The ground-state spin of Cr₆Ni₆ as a ring of 3 linked cubanes

Sites 1, 4, 5, 8, 9, 12 are Cr³⁺ (s = 3/2); sites 2, 3, 6, 7, 10, 11 are Ni²⁺ (s = 1). H = Σ J Sᵢ·Sⱼ over 21 bonds (model values, cm⁻¹):
J = 20 on 2–3, 6–7, 10–11
J = 16 on 1–4, 5–8, 9–12
J = 12 on 1–2, 1–3, 2–4, 3–4, 5–6, 5–7, 6–8, 7–8, 9–10, 9–11, 10–12, 11–12
J = 4 on 1–12, 4–5, 8–9
Without diagonalizing, which total spin from 0 to 15 has the least energy E(S)? M is the total Sᶻ.

Bounds are rounded outwards (lower ones down, upper ones up). Differences and the percentage come from the printed bounds.

Lieb–Mattis fails on the loop 1–2–3–1, with its 3 antiferromagnetic bonds. A best collinear state turns 2, 4, 6, 8, 10, 12 down and frustrates 1–3, 2–4, 5–7, 6–8, 9–11, 10–12, for an energy −411 + 2×108 = −195 and |M| = 0.

S(A) sums the spins on the sites A, and a ⊗ b → c gives the sizes of two spins and of their sum. In a coupled state Sᵢ acts as gᵢS(A) (projection theorem), with g = 1 at first. Joining A to B adds the energy K times the product S(A)·S(B), where K = Σ J gᵢgⱼ over the bonds between them:
  S₁₀ with S₁₁, 1 ⊗ 1 → 0: product (0 − 2 − 2)/2 = −2, K = 20, energy −40.
  S₂ with S₃, 1 ⊗ 1 → 0: product (0 − 2 − 2)/2 = −2, K = 20, energy −40.
  S₁ with S₄, 3/2 ⊗ 3/2 → 0: product (0 − 3.75 − 3.75)/2 = −3.75, K = 16, energy −60.
  S₆ with S₇, 1 ⊗ 1 → 0: product (0 − 2 − 2)/2 = −2, K = 20, energy −40.
  S₉ with S₁₂, 3/2 ⊗ 3/2 → 0: product (0 − 3.75 − 3.75)/2 = −3.75, K = 16, energy −60.
  S₅ with S₈, 3/2 ⊗ 3/2 → 0: product (0 − 3.75 − 3.75)/2 = −3.75, K = 16, energy −60.
So min E ≤ −3×40 − 3×60 = −300, with S = 0. A matrix-product state certifies E(0) ≤ −309.14. Any sector with a lower bound above that is out.

Split H − 12M into solvable pieces, whose minima add up to a lower bound. M′ is a piece's own M:
  8 S₂·S₃ is least at 1 ⊗ 1 → 0: 8×(−2) = −16; likewise S₆·S₇ and S₁₀·S₁₁
  2 S₁·S(4,12) is least at 3/2 ⊗ 3 → 3/2: 2×(−6) = −12; likewise S₄·S(1,5), S₅·S(4,8), S₈·S(5,9), S₉·S(8,12) and S₁₂·S(1,9)
  6 S(1,2,3,4)² − 12M′ is least at spin 0: 6×0 − 12×0 = 0; likewise S(5,6,7,8)² and S(9,10,11,12)²
Bonds in several pieces get their full J: 12 + 2×2 = 16 on 1–4; 2×2 = 4 on 1–12; 12 + 8 = 20 on 2–3 (and bonds equivalent by symmetry). The pieces' fields total 12 on every site. Subtract the squares' s(s+1) terms, 207. The sum is −3×16 − 6×12 − 207 = −327, so at M = S, E(S) ≥ −327 + 12S. That reaches −309.14 at S ≈ 1.49, and excludes S ≥ 2.

A moment bound minimizes ⟨H⟩ requiring only ⟨O†O⟩ ≥ 0 for spin polynomials O of a given degree (at degree 3, scalars and vectors on connected sites), and that S² acts as S(S+1) in the moments used. Optimality adds two facts about a sector's lowest state: ⟨[H, Sᵢ·Sⱼ×Sₖ]⟩ = 0, and ⟨[O, [H, O]]⟩ ≥ 0 for O = Σ c Sᵢ·Sⱼ. Certified bounds on E(S) (costs are for S = 0), with a dash where one wasn't run:
S | multiplets | degree 1 (9 moments, <0.1 s) ≥ | degree 2 (176, 0.2 s) ≥ | + optimality (176, 0.3 s) ≥ | + degree 3 (649, 1 s) ≥ | trial ≤
0 | 13,825 | −345.01 | −310.19 | −309.95 | −309.20 | −309.14
1 | 38,367 | −339.67 | −302.68 | −302.17 | −300.89 | −300.18
2 | 54,680 | −329.01 | −288.24 | – | – | –
The spins not listed are already excluded.

Degree 1 removes none; degree 2 removes S = 1. E(0) is enclosed to 0.06 cm⁻¹ (0.019% of 309.14). So the ground state has S = 0, as the collinear state suggests. The lowest level of another spin lies between −300.89 + 309.14 = 8.25 and −300.18 + 309.2 = 9.02 cm⁻¹ higher.

Uncertified, symmetrized ⟨Sᵢ·Sⱼ⟩ at S = 0 in the last relaxation (trial state in brackets), for one bond of each symmetry class: 0.00 (0.00) on 1–2, −3.55 (−3.55) on 1–4, −1.57 (−1.57) on 1–12, −2.00 (−2.00) on 2–3.